Order of two Bloch levels at k = (1, 0, 1/2) in a base-centred orthorhombic lattice with space group Cmcm

A particle in the infinite continuum has H = −∇² + V, with

V = −C₁ − 0.5 C₂
C₁ = cos x sin y sin z
C₂ = sin 2y sin z

The coordinates are the phases bᵢ·r of the conventional cell's reciprocal basis, so ∇² = ∂x² + 1.5∂y² + 2∂z², with energies in units of ħ²b₁²/2m. Reciprocal vectors G = (h, j, l) have integer entries with h + j even, and |G|² = h² + 1.5j² + 2l².

At Bloch vector k = (1, 0, 1/2), sector A is even under (x, y, z) → (−x, y, z), and odd under (x, −y, −z). Sector B is even under (−x, −y, −z), and odd under (−x, y, z). Bound their lowest levels, E_A and E_B, and Δ = E_B − E_A.

Bounds and percentage ranges are rounded outwards (lower limits down, upper ones up). Percentages and bounds on Δ come from the printed numbers.

Term by term V ≥ −(1×1 + 0.5×1) = −1.5, and subdividing the cell proves V ≥ v = −1.3.

Sector A has symmetrized waves of kinetic energy 1.5, 2, 2, …, of which 16 are needed.

function | kinetic energy t | mean square
f₁ = cos x sin(z/2) | 1.5 | 1/4
f₂ = sin(y + z/2) | 2 | 1/2
f₃ = sin(y − z/2) | 2 | 1/2
f₄ = cos x sin(3z/2) | 5.5 | 1/4
f₅ = cos 2x sin(y + z/2) | 6 | 1/4
f₆ = cos 2x sin(y − z/2) | 6 | 1/4
f₇ = sin(y + 3z/2) | 6 | 1/2
f₈ = sin(y − 3z/2) | 6 | 1/2
f₉ = cos x sin(2y + z/2) | 7.5 | 1/4
f₁₀ = cos x sin(2y − z/2) | 7.5 | 1/4
f₁₁ = cos 2x sin(y + 3z/2) | 10 | 1/4
f₁₂ = cos 2x sin(y − 3z/2) | 10 | 1/4
f₁₃ = cos x sin(2y + 3z/2) | 11.5 | 1/4
f₁₄ = cos x sin(2y − 3z/2) | 11.5 | 1/4
f₁₅ = sin(3y − z/2) | 14 | 1/2
f₁₆ = sin(3y + 3z/2) | 18 | 1/2

C₁f₁ = (1/8) f₂ + (1/8) f₃ + (1/8) f₅ + (1/8) f₆ − (1/8) f₇ − (1/8) f₈ − (1/8) f₁₁ − (1/8) f₁₂
C₂f₁ = (1/4) f₉ + (1/4) f₁₀ − (1/4) f₁₃ − (1/4) f₁₄
Vf₁ = −0.125 f₂ − 0.125 f₃ − 0.125 f₅ − 0.125 f₆ + 0.125 f₇ + 0.125 f₈ − 0.125 f₉ − 0.125 f₁₀ + 0.125 f₁₁ + 0.125 f₁₂ + 0.125 f₁₃ + 0.125 f₁₄
C₁f₂ = (1/4) f₁ + (1/4) f₄ + (1/4) f₁₀ − (1/4) f₁₃
C₂f₂ = (1/4) f₂ − (1/4) f₈ + (1/4) f₁₅ − (1/4) f₁₆
Vf₂ = −0.25 f₁ − 0.125 f₂ − 0.25 f₄ + 0.125 f₈ − 0.25 f₁₀ + 0.25 f₁₃ − 0.125 f₁₅ + 0.125 f₁₆

So f₁ has energy θ = 1.5, and squared couplings (after normalization) w₂ = 0.125²×2 = 0.03125, w₃ = 0.125²×2 = 0.03125, w₅ = 0.125² = 0.015625, w₆ = 0.125² = 0.015625, w₇ = 0.125²×2 = 0.03125, w₈ = 0.125²×2 = 0.03125, w₉ = 0.125² = 0.015625, w₁₀ = 0.125² = 0.015625, w₁₁ = 0.125² = 0.015625, w₁₂ = 0.125² = 0.015625, w₁₃ = 0.125² = 0.015625 and w₁₄ = 0.125² = 0.015625. Orthogonal to f₁ and f₂, H ≥ t + v ≥ 2 − 1.3 = 0.7. So E = 0.659 is a lower bound if the Schur complement of H − E on f₁ and f₂ is nonnegative. Each other function lowers that by at most the product of its couplings over t + v − E, which leaves 1/4 × [[a, b], [b, c]], with
a = 0.841 − 0.03125/0.041 − 0.09375/4.041 − 0.03125/5.541 − 0.03125/8.041 − 0.03125/9.541 ≥ 0.0428
c = 2.432 − 0.0625/3.541 − 0.03125/4.041 − 0.0625/5.541 − 0.0625/9.541 − 0.03125/12.041 − 0.03125/16.041 ≥ 2.3842
|b| = |−0.25 − 0.03125/4.041 − 0.03125/5.541 − 0.03125/9.541| ≤ 0.2667
As a > 0 and ac ≥ b², E_A ≥ 0.659. From above, f₁ + u f₂ has energy (1.5 − 0.5 u + 3.75 u²)/(1 + 2 u²), and u = 0.28 gives E_A ≤ 1.430.

Sector B starts at t = 1.5, 5.5, 6, …, of which 16 are needed.

function | t | mean square
g₁ = sin x sin(z/2) | 1.5 | 1/4
g₂ = sin x sin(3z/2) | 5.5 | 1/4
g₃ = sin 2x sin(y + z/2) | 6 | 1/4
g₄ = sin 2x sin(y − z/2) | 6 | 1/4
g₅ = sin x sin(2y + z/2) | 7.5 | 1/4
g₆ = sin x sin(2y − z/2) | 7.5 | 1/4
g₇ = sin 3x sin(z/2) | 9.5 | 1/4
g₈ = sin 2x sin(y + 3z/2) | 10 | 1/4
g₉ = sin 2x sin(y − 3z/2) | 10 | 1/4
g₁₀ = sin x sin(2y + 3z/2) | 11.5 | 1/4
g₁₁ = sin x sin(2y − 3z/2) | 11.5 | 1/4
g₁₂ = sin 3x sin(3z/2) | 13.5 | 1/4
g₁₃ = sin 3x sin(2y − z/2) | 15.5 | 1/4
g₁₄ = sin 2x sin(3y − z/2) | 18 | 1/4
g₁₅ = sin 3x sin(2y + 3z/2) | 19.5 | 1/4
g₁₆ = sin 2x sin(3y + 3z/2) | 22 | 1/4

C₁g₁ = (1/8) g₃ + (1/8) g₄ − (1/8) g₈ − (1/8) g₉
C₂g₁ = (1/4) g₅ + (1/4) g₆ − (1/4) g₁₀ − (1/4) g₁₁
Vg₁ = −0.125 g₃ − 0.125 g₄ − 0.125 g₅ − 0.125 g₆ + 0.125 g₈ + 0.125 g₉ + 0.125 g₁₀ + 0.125 g₁₁
C₁g₃ = (1/8) g₁ + (1/8) g₂ + (1/8) g₆ + (1/8) g₇ − (1/8) g₁₀ + (1/8) g₁₂ + (1/8) g₁₃ − (1/8) g₁₅
C₂g₃ = (1/4) g₃ − (1/4) g₉ + (1/4) g₁₄ − (1/4) g₁₆
Vg₃ = −0.125 g₁ − 0.125 g₂ − 0.125 g₃ − 0.125 g₆ − 0.125 g₇ + 0.125 g₉ + 0.125 g₁₀ − 0.125 g₁₂ − 0.125 g₁₃ − 0.125 g₁₄ + 0.125 g₁₅ + 0.125 g₁₆

Here θ = 1.5, and w₃ = 0.125² = 0.015625, w₄ = 0.125² = 0.015625, w₅ = 0.125² = 0.015625, w₆ = 0.125² = 0.015625, w₈ = 0.125² = 0.015625, w₉ = 0.125² = 0.015625, w₁₀ = 0.125² = 0.015625 and w₁₁ = 0.125² = 0.015625. Keeping g₁ and g₃, with E = 1.4766 below 5.5 − 1.3:
a = 0.0234 − 0.015625/3.2234 − 0.03125/4.7234 − 0.03125/7.2234 − 0.03125/8.7234 ≥ 0.00402
c = 4.3984 − 0.015625/2.7234 − 0.015625/4.7234 − 0.015625/6.7234 − 0.015625/7.2234 − 0.015625/8.7234 − 0.015625/10.7234 − 0.015625/12.7234 − 0.015625/15.2234 − 0.015625/16.7234 − 0.015625/19.2234 ≥ 4.37761
|b| = |−0.125 − 0.015625/4.7234 − 0.015625/7.2234 − 0.015625/8.7234| ≤ 0.13227
As a > 0 and ac ≥ b², E_B ≥ 1.4766. From above, g₁ + u g₃ has energy (1.5 − 0.25 u + 5.875 u²)/(1 + u²), and u = 0.029 gives E_B ≤ 1.4965.

So far 0.0466 ≤ Δ ≤ 0.8375, which already puts A lower. Now let P project on a sector's n functions of least kinetic energy, listed above or not. Ritz's upper bound ignores the rest. Schur's lower bound keeps the couplings to them, but lowers V to −1.3 among them. Aronszajn's lowers W = V + 1.3 ≥ 0 to WP(PWP)⁻¹PW, and also bounds the second level, which Temple's inequality needs.

sector | n | Ritz (upper) | Schur | Aronszajn | Temple | (upper − best lower)/splitting | time
A | 1 | 1.50 | 0.62 | 0.67 | no bound | 671% | 4 ms
A | 3 | 1.393 | 1.347 | 1.349 | 1.009 | 36% | 3 ms
A | 8 | 1.372 | 1.354 | 1.355 | 1.168 | 14% | 4 ms
A | 21 | 1.35751 | 1.35726 | 1.35726 | 1.35059 | 0.20% | 5 ms
A | 48 | 1.3572802 | 1.3572778 | 1.3572778 | 1.3571683 | 0.0019% | 9 ms
B | 1 | 1.500 | 1.475 | 1.476 | 1.453 | 19% | 4 ms
B | 4 | 1.494 | 1.478 | 1.478 | 1.468 | 13% | 4 ms
B | 9 | 1.4842 | 1.4805 | 1.4805 | 1.4760 | 3.0% | 4 ms
B | 21 | 1.4809702 | 1.4809603 | 1.4809603 | 1.4809183 | 0.0080% | 5 ms
B | 47 | 1.48096105 | 1.48096089 | 1.48096089 | 1.48095973 | 0.00013% | 7 ms

Hence 0.12368069 ≤ Δ ≤ 0.12368325, and A is lower. Among all the levels at this k (uncertified), E_A is shared by bands 1 and 2 and E_B is shared by bands 3 and 4.

First-order perturbation theory gives Δ = 0, missing the splitting. Second order gives 1.5 − 0.0625/0.5 − 0.09375/4.5 − 0.03125/6 − 0.03125/8.5 − 0.03125/10 ≈ 1.34215686 for A, which is provably too low, by about 12% of |Δ|. For B it gives 1.5 − 0.03125/4.5 − 0.03125/6 − 0.03125/8.5 − 0.03125/10 ≈ 1.48104575, which is provably too high, by 0.068% to 0.069% of |Δ|.

Against E_B ≈ 1.480961, at n = 9 the Ritz value, 1.484120, is 0.003159 too high and the Schur bound, 1.480501, is 0.000460 too low. The omitted part of the state has mean kinetic energy 12 and mean potential −0.03 (uncertified), where the bound assumes −1.3. Giving every omitted function the least of their kinetic energies, 11.5, makes the Schur bound 1.480481, which changes its error by under 5%. Using the floor −1.5 instead makes the Schur bound 1.480416, which multiplies its error by 1.2.